Extinction rate of a population with one-way infection, coalescence and gap filling

Each site of an infinite chain is empty (0) or holds a particle (1). Strings of adjacent sites change as follows:
1 → 0 at rate 1
10 → 11 at rate 0.5
11 → 10 and 11 → 01 at rate 0.25 each
101 → 111 at rate 0.5
Bound the gap α above the empty state: the supremum of the rates at which the mean particle number decays exponentially from every finite start.

Bounds are rounded outwards (lower ones down, upper ones up). The percentage width comes from the printed bounds.

Let [w] count the occurrences of a pattern w, with * for any site, and let a prime denote the expected rate of change. Empty sites can be eliminated, as in [10] = [1] − [11]. Then
[1]′ = −0.5[1] − [11] + 0.5[1*1] − 0.5[111]
[11]′ = 0.5[1] − 3[11] + 1.5[1*1] − 2[111]
[111]′ = 0.5[11] + [1*1] − 5.5[111] + [1*11] + 0.5[11*1] − 2[1111]

Lower bounds. These equations need not close. It is enough to find a combination F, at least a multiple of the particle number, with F′ ≤ −γF in every finite configuration; then α ≥ γ.
- F = [1] has F′ = −0.5[1] − [11] + 0.5[1*1] − 0.5[111]. On the configurations 1, 11, 101, 111, 1001, 1011, 1101, 1111, −F′/F is 0.50, 1.00, 0.25, 1.17, 0.50, 0.67, 0.67, 1.25. In general −F′ = 1.5[11] + 0.5[001] ≥ 0, which does not show decay.
- F = 20[1] − 7[11] = 13[1] + 7[01] has F′ = −13.5[1] + [11] − 0.5[1*1] + 4[111]. On the configurations 1, 11, 101, 111, 1001, 1011, 1101, 1111, −F′/F is 0.68, 0.79, 0.69, 0.76, 0.68, 0.75, 0.75, 0.75. In general −F′ − 0.67F = 0.1[1] + 0.19[11] + 3.5[011] + 0.5[101] ≥ 0, so α ≥ 0.67.
- F = 20[1] − 8[11] + [111] = 13[1] + 6[01] + [010] has F′ = −14[1] + 4.5[11] − [1*1] + 0.5[111] + [1*11] + 0.5[11*1] − 2[1111]. On the configurations 1, 11, 101, 111, 1001, 1011, 1101, 1111, −F′/F is 0.70, 0.73, 0.73, 0.74, 0.70, 0.72, 0.73, 0.76. In general −F′ − 0.7F = 0.6[11] + 0.3[111] + 0.5[0011] + 0.5[0101] + 0.5[1010] + 0.5[1111] ≥ 0, so α ≥ 0.7.

Upper bounds. Ending the process once its particles span more than 3 sites only speeds the decay. The shapes 1, 11, 101, 111 then have the generator G = [[−1.5,0.5,0,0], [2.5,−3,0,0.5], [2,0,−3.5,1], [0,2.5,1.5,−4.5]]. The vector f = (11, 16, 14, 16) has −Gf = (8.5, 12.5, 11, 11) ≤ 0.786f, so α ≤ 0.786. Widths 2, 4, 6, 9, 12 with f optimized give 0.904, 0.733, 0.7164, 0.714516, 0.714464 (the last in 4 s).

An F with F′ ≥ −γF likewise gives α ≤ γ. Linear programs over the patterns up to each length, verified in integers, give:
length | α ≥ | α ≤ | seconds
1 | none | 1.50 | 0.2
2 | 0.677 | 0.800 | 0.2
3 | 0.7119 | 0.731 | 0.2
4 | 0.71418 | 0.7178 | 0.2
5 | 0.714440 | 0.71535 | 0.3
6 | 0.714450 | 0.71473 | 0.7
8 | 0.714450 | 0.714490 | 17

So 0.714450 ≤ α ≤ 0.714464, a width of 0.0020% of the upper bound. Of the lengths tried, 2 is the first to prove exponential extinction.